Temple and Lehmann bounds for a Coulomb potential with core polarization in the p wave

In the continuum in three dimensions, H = −½∇² + V(r) in atomic units, with V(r) = −1/r − 3/(r² + 1)². Bound the lowest level E with ℓ = 1, using N-term polynomials in r times r² e^(−0.9r) or in r² times r² e^(−0.1r²) as reduced radial functions. Errors are relative to the binding energy.

Bounds are rounded outwards (lower ones down, upper ones up), and Temple's parameter ρ is rounded down. Errors and the gap come from the printed numbers.

Temple's bound, E ≥ ⟨H⟩ − σ²/(ρ − ⟨H⟩) with σ² = ⟨H²⟩ − ⟨H⟩², follows from (H − E)(H − ρ) ≥ 0. It needs a ρ above ⟨H⟩ and no higher than the rest of this sector's spectrum. Interval arithmetic shows V + 1/r² ≥ −0.0958 − 0.00209088/sinh²(0.33r) − 0.73988838 sech²(0.33r). That Pöschl–Teller potential, a constant plus ½[α²s(s − 1)/sinh²(αr) − α²b(b + 1) sech²(αr)] with α = 0.33, s = 0.96 and b = 3.22, adds ½[−α²(b − s − 2n)²] to that constant for n nodes. It therefore has its second level at −0.0958 + ½[−(0.33·0.26)²] ≈ −0.09948, so take ρ = −0.1. For reference, node counting gives −0.1940685 < E < −0.1940684. The tables give the N-term Ritz upper bound, that state's variance and Temple bound, and Lehmann's lower bound. Brackets give errors from the middle of the node count's interval.

For u = r² e^(−0.9r), Hu/u = 0.8/r − 0.405 − 3/(1 + r²)². ⟨1/r⟩ = 9/20 = 0.45 and ⟨1/(1 + r²)²⟩ ≈ 0.0478422, so ⟨H⟩ ≈ −0.188527. The square is 0.64/r² − 0.648/r + 0.164025 − 4.8/(r(1 + r²)²) + 2.43/(1 + r²)² + 9/(1 + r²)⁴, so ⟨H²⟩ ≈ 0.172800 − 0.291600 + 0.164025 − 0.204676 + 0.116257 + 0.085516 ≈ 0.042322 and σ² ≈ 0.006780. Temple subtracts 0.006780/0.08853 ≈ 0.07658.
With u normalized and ru added, the matrices of 1, H and H² are S ≈ [[1, 2.77778], [2.77778, 9.25926]], H ≈ [[−0.188527, −0.531468], [−0.531468, −1.39793]] and G ≈ [[0.042322, 0.129741], [0.129741, 0.481261]]. From the unrounded entries, Ritz's equation is λ² + 0.123735λ − 0.0122542 ≈ 0. Lehmann's bound, the best Temple bound in the span, is the root below ρ of det(G − ρH − λ(H − ρS)), here λ² − 0.108289λ − 0.0951298 ≈ 0.
N | Ritz | its σ² | its Temple bound | Lehmann
1 | −0.1885 (2.9%) | 0.00678 | −0.266 (37%) | −0.266 (37%)
2 | −0.1886 (2.8%) | 0.007214 | −0.271 (40%) | −0.260 (34%)
3 | −0.19378 (0.15%) | 0.00270 | −0.223 (15%) | −0.220 (13%)
4 | −0.19388 (0.097%) | 0.00308 | −0.227 (17%) | −0.217 (12%)
6 | −0.19393 (0.071%) | 0.00324 | −0.229 (18%) | −0.209 (7.7%)
8 | −0.193993 (0.039%) | 0.00160 | −0.212 (9.2%) | −0.1999 (3.0%)
At N = 8 (1.6 s), the Ritz state's innermost 1% of probability carries 86% of σ², and its outermost 1% carries under 1%. The node count's ρ = −0.071 would take Lehmann's bound to −0.1954 (0.69%).

For u = r² e^(−0.1r²), Hu/u = −1/r + 0.5 − 0.02r² − 3/(1 + r²)². ⟨1/r⟩ = 4√5/(15√π) ≈ 0.336418, ⟨r²⟩ = 25/2 = 12.5 and ⟨1/(1 + r²)²⟩ ≈ 0.0177320, so ⟨H⟩ ≈ −0.139614. The square is 1/r² − 1/r + 0.25 + 0.04r − 0.02r² + 0.0004r⁴ + 6/(r(1 + r²)²) − 3/(1 + r²)² + 0.12r²/(1 + r²)² + 9/(1 + r²)⁴, so ⟨H²⟩ ≈ 0.1333333 − 0.3364177 + 0.2500000 + 0.1345671 − 0.2500000 + 0.0875000 + 0.0639478 − 0.0531960 + 0.0107381 + 0.0147031 ≈ 0.055176 and σ² ≈ 0.03568. Temple subtracts 0.03568/0.03961 ≈ 0.9008.
Adding r²u gives S ≈ [[1, 12.5], [12.5, 218.75]], H ≈ [[−0.139614, −1.75763], [−1.75763, −16.935]] and G ≈ [[0.0551757, 0.441154], [0.441154, 7.32214]]. From the unrounded entries, Ritz's equation is λ² + 0.0565567λ − 0.0115984 ≈ 0. Lehmann's is λ² + 0.551564λ − 0.356321 ≈ 0.
N | Ritz | its σ² | its Temple bound | Lehmann
1 | −0.1396 (28%) | 0.03568 | −1.041 (436%) | −1.041 (436%)
2 | −0.1396 (28%) | 0.0352 | −1.029 (430%) | −0.934 (381%)
3 | −0.1649 (15%) | 0.0338 | −0.686 (253%) | −0.505 (160%)
4 | −0.16628 (14%) | 0.03707 | −0.726 (274%) | −0.491 (153%)
6 | −0.176105 (9.3%) | 0.03849991 | −0.682 (251%) | −0.402 (107%)
8 | −0.1815 (6.5%) | 0.03777 | −0.645 (232%) | −0.363 (87%)
At N = 8 (1.5 s), the Ritz state's innermost 1% of probability carries 63% of σ², and its outermost 1% carries 1%.

With ρ = −0.1, the tables give at best −0.1999 ≤ E ≤ −0.193993, a gap of 3.0%.